Closed-walk bounds for the Kitaev model on a modulated honeycomb lattice, K = (2, 1, 3)

Spins 1/2, with their three Pauli matrices Γ, sit on an infinite honeycomb lattice with a periodic pattern of couplings. Its 2D cell has four sites (A1, A2, B1, B2), and A2(−1,0) is A2 shifted by (−1,0) cells. Each cell's six bonds form three symmetry classes:
class 1, K₁ = 2: A1–A2, A1–A2(−1,0) (making chains)
class 2, K₂ = 1: B1–B2, B1–B2(−1,0) (making chains)
class 3, K₃ = 3: A1–B1, A2–B2(0,1) (making dimers)
A site uses a different Γ for each of its bonds in H = Σ K ΓᵢΓⱼ. Bound the ground-state energy per site, e, without assuming a flux sector.

Bounds are rounded outwards (lower ones down, upper ones up), and any percentage after “over” down. Gaps come from the printed bounds.

Kitaev's mapping turns H into free Majorana fermions with conserved bond signs uᵢⱼ = −uⱼᵢ = ±1. For the best signs, e = −⟨|ε|⟩/2, averaged over the eigenvalues ε of Mᵢⱼ = iKuᵢⱼ. Row sums show |ε| ≤ 7. The moments μₙ = ⟨εⁿ⟩ count closed walks, and odd loops cancel against their reverses. Let w₁, w₂, w₃, w₄ be the mean product of iu around these loops, from −1 (π flux) to 1:
w₁: A1–A2–A1(1,0)–B1(1,0)–B2–B1, two hexagons a cell
w₂: A1–A2–A1(1,0)–B1(1,0)–B2(1,0)–A2(1,−1)–A1(1,−1)–A2(0,−1)–B2–B1, two decagons a cell
w₃: A1–B1–B2–B1(1,0)–A1(1,0)–A2–B2(0,1)–B1(0,1)–B2(−1,1)–A2(−1,0), two decagons a cell
w₄: A1–A2–A1(1,0)–A2(1,0)–A1(2,0)–B1(2,0)–B2(1,0)–B1(1,0)–B2–B1, two decagons a cell
With ΣK² = 17 at A1 and 11 at B1,
  μ₂ = 14
  μ₄ = 312
  μ₆ = 8210 + 216w₁
  μ₈ = 232672 + 16128w₁
  μ₁₀ = 6866694 + 827640w₁ + 12960w₂ + 3240w₃ + 1440w₄

Cauchy–Schwarz gives e ≥ −√μ₂/2 ≥ −1.8709. An even polynomial that touches t = |ε| from above at 5/2 and 11/2 uses more:
  940775 + 242124t² − 5552t⁴ + 64t⁶ − 901120t = (2t − 5)²(2t − 11)²(311 + 64t + 4t²) ≥ 0.
Averaging gives 901120⟨|ε|⟩ ≤ 3123727 + 13824w₁, which is at most 3137551, at w₁ = 1. So e ≥ −3137551/1802240 > −1.7410.

For a trial sector, take u = 1 along each bond as listed, but −1 on A1–A2 and B1–B2, repeated in every cell. Then w₁ = 1, w₂ = 1, w₃ = 1 and w₄ = 1, and this sector has μ₄ = 312 and μ₆ = 8426. Hölder's inequality gives e ≤ −√(μ₂³/μ₄)/2 ≤ −1.4828, and polynomials under |ε| of degree 8, 12, 16 and 60 give −1.6464, −1.6826, −1.6949 and −1.7102. An uncertified band sum is −1.7108.

Any even polynomial above |ε| on [0, 7] bounds e from below once every loop is given its worst flux. A linear program picks one of each degree, and Sturm's theorem checks it. The last two columns describe the uncertified optimum, and like the gap they use the loop relations.
degree | loop types | e ≥ | with loop relations | relative gap to −1.7102 | touches at t | w₁, w₂, w₃, w₄
2 | 0 | −1.8709 | −1.8709 | 9.4% | 3.7 | –
4 | 0 | −1.7959 | −1.7959 | 5.0% | 3.3, 7.0 | –
6 | 1 | −1.7406 | −1.7406 | 1.8% | 2.5, 5.4 | 1
8 | 1 | −1.7334 | −1.7334 | 1.4% | 2.3, 5.1, 7.0 | 1
10 | 4 | −1.7235 | −1.7235 | 0.78% | 2.0, 4.1, 5.7 | 1, 1, 1, 1
12 | 6 | −1.7215 | −1.7211 | 0.64% | 1.8, 3.8, 5.6, 7.0 | 1, 1, 1, 1
14 | 17 | −1.7176 | −1.7168 | 0.39% | 1.5, 3.2, 5.0, 5.9 | 1, 1, 1, 1
16 | 29 | −1.7168 | −1.7159 | 0.33% | 1.4, 3.0, 4.8, 5.8, 7.0 | 1, 1, 1, 1
18 | 87 | −1.7155 | −1.7142 | 0.23% | 1.2, 2.8, 4.2, 5.3, 6.0 | 1, 1, 1, 1
Two loops of type 1 merge into one of type 4, whose sign is their product. That relation requires 2w₁ − w₄ ≤ 1. Without the relations, the optimum at degree 14 has w₁ = 1 and w₄ = −1, which makes the left side 3.

The best lower bound is the table's entry for degree 18 with loop relations, from a separate polynomial that isn't printed. So −1.7142 ≤ e ≤ −1.7102. At degree 18 with the loop relations, w₁ ≤ 0.34 would force e ≥ −1.7100, so over 67% of those hexagons have zero flux; and w₂ ≤ 0.06 would force e ≥ −1.7101, so over 53% of those decagons have zero flux; and w₃ ≤ −0.01 would force e ≥ −1.7100, so over 49% of those decagons have zero flux. The 0.004 between the bounds is too wide for this energy argument to fix the sign of w₃ with 0.0002 to spare. Only w₁, w₂ and w₃ were tested in this way.